Error bounds on the π population of C8 in picolinic acid

Picolinic acid, C₆H₅NO₂, has the SMILES OC(=O)c1ccccn1, whose order numbers its heavy atoms. It is held planar, with these (y, z) in Å: O1 (1.19, 2.69), C2 (−0.02, 2.09), O3 (−1.07, 2.71), C4 (0.05, 0.59), C5 (−1.16, −0.12), C6 (−1.10, −1.51), C7 (0.15, −2.13), C8 (1.29, −1.33), N9 (1.26, 0.01), H on O1 (1.00, 3.65). The other hydrogens lie on the outer bisectors, with C–H = 1.09 Å. Ĥ is the Coulomb Hamiltonian of 8 of its 10 valence π electrons (56 electrons in all are frozen) in 8 orbitals: π₂² π₃² π₄² π₅² of Hartree–Fock (RHF) in 6-31G, and the 4 virtual π combinations closest to the STO-3G space. Its rounded integrals define a finite-basis problem, not the continuum one. Energies are in mEh, with totals counted from E(RHF) = −434.110 Eh. The Fock levels are π₂ −557 (22% on N9), π₃ −484 (48% on O3), π₄ −399 (37% on C6), π₅ −369, π₆ 133 (20% on C2), π₇ 190 (31% on C8), π₈ 277 (36% on C2) and π₉ 429 (19% on C4). Percentages are uncertified weights of orbitals on atoms and, below, of vectors in excitations i → a of the RHF determinant (only the largest are listed).

ψ is the lowest of 1764 ¹A′ states (in Cs), and A is the π population of C8, the number of electrons in its atomic orbital. Operators are projected on these states. Atomic orbitals are the valence STO-3G functions, projected on all valence π orbitals, inactive ones included, and Löwdin-orthogonalized. Enclose ⟨A⟩ in ψ from the means E, a and standard deviations σ, Δ of Ĥ, A in trial states φ: the normalized Møller–Plesset wavefunctions through a given order. A sharp floor under the second level may be used. Bounds are rounded outwards. Widths are taken from the printed bounds; other table entries, intermediate steps and diagnostics use unrounded values.

As an exception, ratios quoted in the text come from the printed numbers. Bounds on sin θ and the margin after ± are rounded up, and the worst-case cos θ down.

The one-electron matrix of A has the rounded eigenvalues 0 (×7), 0.993, and the frozen electrons add 0.014. Filling the unrounded ones from either end with 4 pairs gives A₋ = 0.01 ≤ A ≤ A₊ = 2. Shell by shell, RHF gives 0.0138 (frozen electrons) + 2×0.1731 (π₂) + 2×0.0138 (π₃) + 2×0.0265 (π₄) + 2×0.2599 (π₅) ≈ 0.960. The determinant's Δ² = 2×0.282² (π₅ → π₇) + 2×0.230² (π₂ → π₇) + 2×0.185² (π₅ → π₉) + 2×0.151² (π₂ → π₉) + 2×0.144² (π₅ → π₈) + 2×0.118² (π₂ → π₈) + … ≈ 0.701², and its σ² = 261² is 8.9% π₄ π₅ → π₆ π₇, 7.0% π₄² → π₇² and 6.8% π₃² → π₆ π₈. The second ¹A′ level (24% π₅ → π₆), rounded down, is β = 144. A verified Cholesky factorization of Ĥ − β plus a rank-one term proves that only ψ lies below it (this step needs the whole matrix, and is not timed below).

Write ψ = φ cos θ + χ sin θ, with χ ⊥ φ. Any admixture of levels above β adds to the spread of φ's energy, so (Temple, Eckart) tan θ ≤ σ/(β − E), which for order 1 is 114.2/(144 + 67.4): at worst, sin θ = 0.476 and cos θ = 0.8794. If B ⪰ 0 has mean b in φ, Cauchy–Schwarz gives ⟨B⟩ ≥ ⟨ψ|B|φ⟩²/b ≥ (b cos θ − Δ sin θ)²/b for a positive bracket (Weinhold). Here a = 0.961 and Δ = 0.6510. For B = A − 0.01 the bracket is 0.951×0.8794 − 0.6510×0.476 = 0.526, so ⟨A⟩ ≥ 0.01 + 0.526²/0.951 ≈ 0.30. For B = 2 − A the bracket is 1.039×0.8794 − 0.6510×0.476 = 0.604, so ⟨A⟩ ≤ 2 − 0.604²/1.039 ≈ 1.65. Without Δ, the bound a ± (A₊ − A₋) sin θ = 0.961 ± 0.946 is 1.4 times as wide.

The same steps for each trial state, with the milliseconds taken to find it, give:
φ | dimension | ms | E | σ | a | Δ | sin θ ≤ | lower | upper
RHF | 1 | <0.1 | 0.0 | 261 | 0.960 | 0.701 | 0.876 | A₋ | A₊
order 1 | 153 | 2 | −67.4 | 114 | 0.961 | 0.651 | 0.476 | 0.30 | 1.65
order 2 | 1195 | 3 | −80.5 | 63.5 | 0.963 | 0.626 | 0.273 | 0.59 | 1.34
order 3 | 1747 | 5 | −84.4 | 37.2 | 0.965 | 0.612 | 0.161 | 0.75 | 1.18
order 4 | 1764 | 7 | −85.7 | 21.6 | 0.966 | 0.604 | 0.0939 | 0.84 | 1.09
order 6 | 1764 | 10 | −86.2 | 6.84 | 0.968 | 0.597 | 0.0298 | 0.931 | 1.004
order 8 | 1764 | 13 | −86.3 | 1.89 | 0.968 | 0.595 | 0.00821 | 0.958 | 0.979

The width at order 8 is 2.6 times 0.00793, the distance from RHF's 0.96040 to the uncertified true 0.96833.

Diagonalization (uncertified) gives E₀ = −86.29 and ⟨A⟩ = 0.9683, and locates the slack. For some of the trial states, the table compares the bound on sin θ that an exact E₀ would allow with the true value, and then shows what the error χ is made of and how much it changes ⟨A⟩:
φ | E − E₀ | Eckart's √((E − E₀)/(β − E₀)) | true sin θ | χ | cosine of χ and (A − a)φ | linear term, sin 2θ ⟨χ, Aφ⟩ | ⟨A⟩ − a
order 1 | 19 | 0.29 | 0.17 | 79% doubles | 0.030 | 0.0067 | 0.0075
order 2 | 5.8 | 0.16 | 0.098 | 70% doubles | 0.041 | 0.0051 | 0.0053
order 3 | 1.9 | 0.090 | 0.055 | 63% doubles | 0.048 | 0.0033 | 0.0033
order 4 | 0.58 | 0.051 | 0.030 | 56% doubles | 0.052 | 0.0019 | 0.0019
order 6 | 0.048 | 0.015 | 0.0081 | 42% doubles | 0.052 | 0.00051 | 0.00051

At order 2, the bound on sin θ is 2.8 times the truth: it allows for an error only 230 above E₀, while the root-mean-square excitation is 649. For order 2, (A − a)φ is 94% singles and χ mainly doubles, and taking the two as parallel overstates the linear term 24-fold.

With order 8's sin θ ≤ 0.00821, the same quantity at some other places is bounded too:
place | range | RHF | a | Δ | lower | upper
O1 | [0.79, 2] | 1.8463 | 1.8363 | 0.272 | 1.8317 | 1.8408
C2 | [0.62, 2] | 0.7611 | 0.7841 | 0.297 | 0.7792 | 0.7891
O3 | [0.35, 2] | 1.44 | 1.414 | 0.486 | 1.406 | 1.423
C4 | [0.12, 2] | 1.019 | 1.016 | 0.575 | 1.007 | 1.026
C5 | [0.02, 2] | 0.962 | 0.968 | 0.595 | 0.958 | 0.979
C6 | [0, 2] | 0.948 | 0.957 | 0.599 | 0.947 | 0.967
C7 | [0, 2] | 0.98 | 0.981 | 0.598 | 0.971 | 0.992

This proves the order C2 < {C6, C8, C5, C7} < C4 < O3 < O1.